A particle in a convex heptagon

The vertices are A(0, 0), B(3, 0), C(5, 1), D(5, 4), E(3, 5), F(1, 5) and G(0, 1). Bound the lowest eigenvalue λ of the continuum −∇² with hard walls.

Bounds are rounded outwards (lower ones down, upper ones up), and mean energies are rounded up. Gaps and errors come from the printed bounds.

Each side has a linear function d that vanishes on it, and a point's distance from it is d/|∇d|.

side | function | length | value at (5/2, 5/2) | length/distance
AB | d₁ = y | 3 | 5/2 | 6/5
BC | d₂ = 2y + 3 − x | √5 | 11/2 | 10/11
CD | d₃ = 5 − x | 3 | 5/2 | 6/5
DE | d₄ = 13 − x − 2y | √5 | 11/2 | 10/11
EF | d₅ = 5 − y | 2 | 5/2 | 4/5
FG | d₆ = 4x + 1 − y | √17 | 17/2 | 2
GA | d₇ = x | 1 | 5/2 | 2/5

The area is S = 21, the perimeter P = 17.595, and the last column adds up to Q = 7.4182. As d₂ + 7d₃ + 2d₆ = 40, the inradius is R ≤ 40/(√5 + 7 + 2√17) ≤ 2.289. With j = 2.4048255… the first zero of J₀, the classical inequalities for convex regions give:

name | inequality | bound
Hersch | λ ≥ (π/2R)² | 0.4709
Makai | λ ≥ (πP/4S)² | 0.4330
Faber–Krahn | λ ≥ πj²/S | 0.8651
Pólya–Szegő | λ ≤ j²Q/2S | 1.022
Pólya | λ ≤ (πP/2S)² | 1.733

Next, |∇ψ|² = (∂yψ)² + (∂xψ)². The longest chords in these directions are 5×(0, 1) (between F and (1, 0)) and 5×(1, 0) (between G and C). On a chord t×v, the squared derivative along v costs at least π²/t², so λ ≥ π²(1/25 + 1/25) ≥ 0.7895.

Barta's bound is the infimum of −∇²φ/φ for a positive φ. With φ = d₁^0.8 d₂^0.2 d₃^0.9 d₄^0.2 d₅^0.8 d₆^0.8 d₇^0.2 that ratio is

0.16/d₁² + 0.8/d₂² + 0.09/d₃² + 0.8/d₄² + 0.16/d₅² + 2.72/d₆² + 0.16/d₇² − 0.64/(d₁d₂) + 0.64/(d₁d₄) + 1.28/(d₁d₅) + 1.28/(d₁d₆) − 0.36/(d₂d₃) + 0.24/(d₂d₄) + 0.64/(d₂d₅) + 1.92/(d₂d₆) + 0.08/(d₂d₇) − 0.36/(d₃d₄) + 5.76/(d₃d₆) + 0.36/(d₃d₇) − 0.64/(d₄d₅) + 0.64/(d₄d₆) + 0.08/(d₄d₇) − 1.28/(d₅d₆) − 1.28/(d₆d₇).

Exact Bernstein coefficients on 17 triangles show it to be at least 0.669. At (2.8, 2.7), where d = (2.7, 5.6, 2.2, 4.8, 2.3, 9.5, 2.8), it is 0.6705. This bound is below Faber–Krahn's.

Crouzeix–Raviart elements prove λ₂ ≥ 2.14, so Temple's bound is mean − variance/(2.14 − mean). The trial states are d₁d₂d₃d₄d₅d₆d₇ times a polynomial. The mean energy and variance below belong to the polynomial that is best for Temple, and Rayleigh's upper bound has its own.

degree | terms | mean | variance | Temple | Rayleigh | gap/Rayleigh | time
0 | 1 | 0.9856 | 0.6009 | 0.4650 | 0.9856 | 53% | 6 ms
1 | 3 | 1.0101 | 0.5807 | 0.4961 | 0.9828 | 50% | 8 ms
2 | 6 | 0.9881 | 0.5236 | 0.5335 | 0.9422 | 43% | 10 ms
4 | 15 | 0.9842 | 0.3935 | 0.6437 | 0.9279 | 31% | 20 ms
6 | 28 | 0.9766 | 0.30423 | 0.7150 | 0.9240 | 23% | 20 ms
8 | 45 | 0.9710 | 0.25645 | 0.7516 | 0.9225 | 19% | 40 ms

Lehmann–Goerisch with 931 quintic finite-element functions gives 0.9208982 ≤ λ ≤ 0.9208987. Measured from the latter, Temple's error at degree 8 is about 110 times Rayleigh's. At G, with 166.0°, ψ grows as r^1.08, but these polynomials as r².